Bound states of a waveguide junction with four leads

· · ↑ · A →
↑ · B C D ·
E F G · H I
· J · · · ↓

The lettered columns are 2, 1, 1, 2, 2 and 2 wide, and the rows, from the top, 2, 1, 1 and 1 high. Each arrow continues its row or column to infinity. With hard walls, bound the eigenvalues λₙ of −∇² below the continuum.

Bounds are rounded outwards (lower ones down, upper ones up). Gaps and binding energies come from the printed numbers.

The leads are 1 and 2 wide, so the continuum's edge is π²/4 = 2.467401. Hersch's method gives each shared border its own number p, and adds p∫ψ² over that border to the energy on one side and −p∫ψ² on the other, which changes nothing in total. Each piece then separates into intervals with these Robin coefficients at their ends (∞ at walls), and λ₁ is at least the lowest piece's level. The table gives each interval's two coefficients and its ground state, with rounded constants and coordinates measured within the piece, and adds up the exact levels, each rounded down.

piece | x ends: ground state | y ends: ground state | level ≥
A | (∞, 0.67): sin(1.07x) | (0.3, ∞): sin(0.940(2−y)) | 1.136 + 0.883 = 2.019
B | (∞, −1.3): sinh(0.978x) | (1.8, 2.8): sin(1.79(1−y) + 0.57) | −0.956 + 3.204 = 2.248
C | (1.3, −2.8): cosh(2.80x + 0.50) | (∞, ∞): sin(πy) | −7.841 + 9.869 = 2.028
D | (2.8, ∞): sin(1.35(2−x)) | (0.8, −0.3): sin(0.472y + 0.53) | 1.813 + 0.222 = 2.035
E | (∞, −1.3): sinh(1.28x) | (∞, 0.67): sin(1.91y) | −1.651 + 3.642 = 1.991
F | (1.3, −1.9): cosh(1.92x + 0.83) | (2.8, ∞): sin(2.43(1−y)) | −3.671 + 5.892 = 2.221
G | (1.9, ∞): sin(2.27(1−x)) | (∞, −1.8): sinh(1.68y) | 5.144 − 2.819 = 2.325
H | (∞, 1.3): sin(1.20x) | (∞, −0.8): sin(0.759y) | 1.436 + 0.576 = 2.012
I | (−1.3, ∞): sinh(1.28(2−x)) | (0.67, ∞): sin(1.91(1−y)) | −1.651 + 3.642 = 1.991
J | (∞, ∞): sin(πx) | (∞, −2.8): sinh(2.78y) | 9.869 − 7.720 = 2.149

The leads at A, E and I, with p = −0.67, have π²/4 − 0.67² ≥ 2.018 and the lead at B, with p = −2.8, has π² − 2.8² ≥ 2.029. So λ₁ ≥ 1.991.

Cutting off a lead 1.5 widths down with a Robin wall of coefficient κ leaves a tail that costs at least its threshold minus κ². So λₙ is at least the smaller of that and the cut region's n-th level, which finite elements bound by Lehmann–Goerisch. The same functions, with tails that decay at the rate κ, give upper bounds. Binding is the edge minus the upper bound.

n | widest lead's κ | lower | upper | binding/edge | gap/binding
1 | 0.4326 | 2.28008 | 2.28014 | 7.59% | 0.032%

Neumann cuts at the arrows' tails (Robin ones in narrower leads) leave level 2 at or above 3.770, so exactly one level lies below the edge. The maps give the trial probabilities in percent (uncertified).

n = 1, with 29% in the leads:
 ·  ·  ·  · 50  ·
 ·  · <1 <1 18  ·
<1 <1 <1  ·  3 <1
 · <1  ·  ·  ·  ·